Chiral XY chain with a biquadratic coupling in the potential 0.3(1 − cos x) + 0.4(1 − cos 3x)

An infinite classical chain has planar spins at angles xᵢ, and H = Σ [W(xᵢ₊₁ − xᵢ) + V(xᵢ)], with W(d) = 1 − cos(d − a) + 0.5(1 − cos 2d) and V(x) = 0.3(1 − cos x) + 0.4(1 − cos 3x). Bound the least energy per site, E₀, over all configurations and mean twists, for a = 45°, 55°, 100°, 125°, 145° and 175°.

Bounds are rounded outwards (lower ones down, upper ones up). Gaps come from the printed bounds.

Give the link from x to y the energy W(y − x) + (V(x) + V(y))/2 + u(y) − u(x). For any bounded u the last two terms telescope, so the cheapest link bounds E₀ from below. The symmetry (x, y) → (−y, −x) allows an odd u, so take u = Σ bₘ sin mx, with m = 1 to n. A linear program chooses the bₘ, and interval arithmetic on a refined grid, with a bound on the curvature between its points, proves each minimum. By periodicity only |y − x − a| ≤ π matters.

For a = 45°, the trial state, from a search of periodic ones, has every x = 0°. It gives E₀ ≤ 0.29290, while states with mean steps of 51.4° and 60° lie 195% and 262% higher (such comparisons use unrounded energies, and omit rivals with periods over 7 sites, which can lie closer or slightly lower). With u = 0 a cheapest link runs from about −6° to 6°, and changes sin x by 0.21, which a chain cannot do on average. Percentages are relative to the upper bound.

n | bₘ | lower bound | gap
0 | – | 0.2252 | 23%
1 | 0.7 | 0.29288 | 0.0068%

For a = 55°, the trial state has every x = 0°. It gives E₀ ≤ 0.42643, while states with mean steps of 60° and 51.4° lie 132% and 135% higher. With u = 0 a cheapest link runs from about −7° to 7°, and changes sin x by 0.24.

n | bₘ | lower bound | gap
0 | – | 0.3323 | 22%
1 | 0.72 | 0.42504 | 0.33%
2 | 0.741, 0.033 | 0.42629 | 0.033%

For a = 100°, the trial state takes x = 0°, 115.9°, 244.1° and repeats 360° further on, a mean step of 120°. It gives E₀ ≤ 1.10388, while states with mean steps of 102.9° and 90° lie 0.50% and 0.88% higher. With u = 0 a cheapest link runs from about −128° to 11°, and changes sin x by 0.98. A step is skipped if the linear program's unrounded optimum gains under 0.1% on the step before.

n | bₘ | lower bound | gap
0 | – | 0.947 | 14%
1 | 0.05 | 0.996 | 9.8%
2 | – | gains under 0.1% | –
3 | 0.056, −0.028, 0.169 | 1.10373 | 0.014%

For a = 125°, the trial state takes x = 0°, 148.7°, 329.8°, 478.6°, 632.6°, 807.4°, 961.4°, 1110.2°, 1291.3° and repeats 1440° further on, a mean step of 160°. It gives E₀ ≤ 0.93524, while states with mean steps of 154.3° and 144° lie 0.25% and 3.4% higher. With u = 0 a cheapest link runs from about −133° to 16°, and changes sin x by 1.0.

n | bₘ | lower bound | gap
0 | – | 0.720 | 23%
1 | 0.038 | 0.758 | 19%
2 | – | gains under 0.1% | –
3 | 0.013, −0.063, 0.108 | 0.8957 | 4.2%
5 | not listed | 0.9002 | 3.7%
8 | not listed | 0.93284 | 0.26%

For a = 145°, the trial state has 13 relaxed values of x (not listed) and repeats 2160° further on, a mean step of 166.2°. It gives E₀ ≤ 0.77934, while states with mean steps of 180° and 154.3° lie 2.8% and 6.2% higher. With u = 0 a cheapest link runs from about −136° to 19°, and changes sin x by 1.0.

n | bₘ | lower bound | gap
0 | – | 0.616 | 21%
1 | 0.029 | 0.645 | 17%
2 | – | gains under 0.1% | –
3 | 0.003, −0.080, 0.064 | 0.7432 | 4.6%
5 | not listed | 0.7488 | 3.9%
8 | not listed | 0.76967 | 1.2%

For a = 175°, the trial state takes x = −25.1°, 142.3° and repeats 360° further on, a mean step of 180°. It gives E₀ ≤ 0.62902, while states with mean steps of 154.3° and 144° lie 35% and 49% higher. With u = 0 a cheapest link runs from about −142° to 24°, and changes sin x by 1.0.

n | bₘ | lower bound | gap
0 | – | 0.6088 | 3.2%
1 | 0.0159 | 0.62489 | 0.66%
2 | 0.01, −0.03 | 0.62567 | 0.53%
3 | 0.0084, −0.0380, 0.0014 | 0.62831 | 0.11%

The lower bounds took 6 s.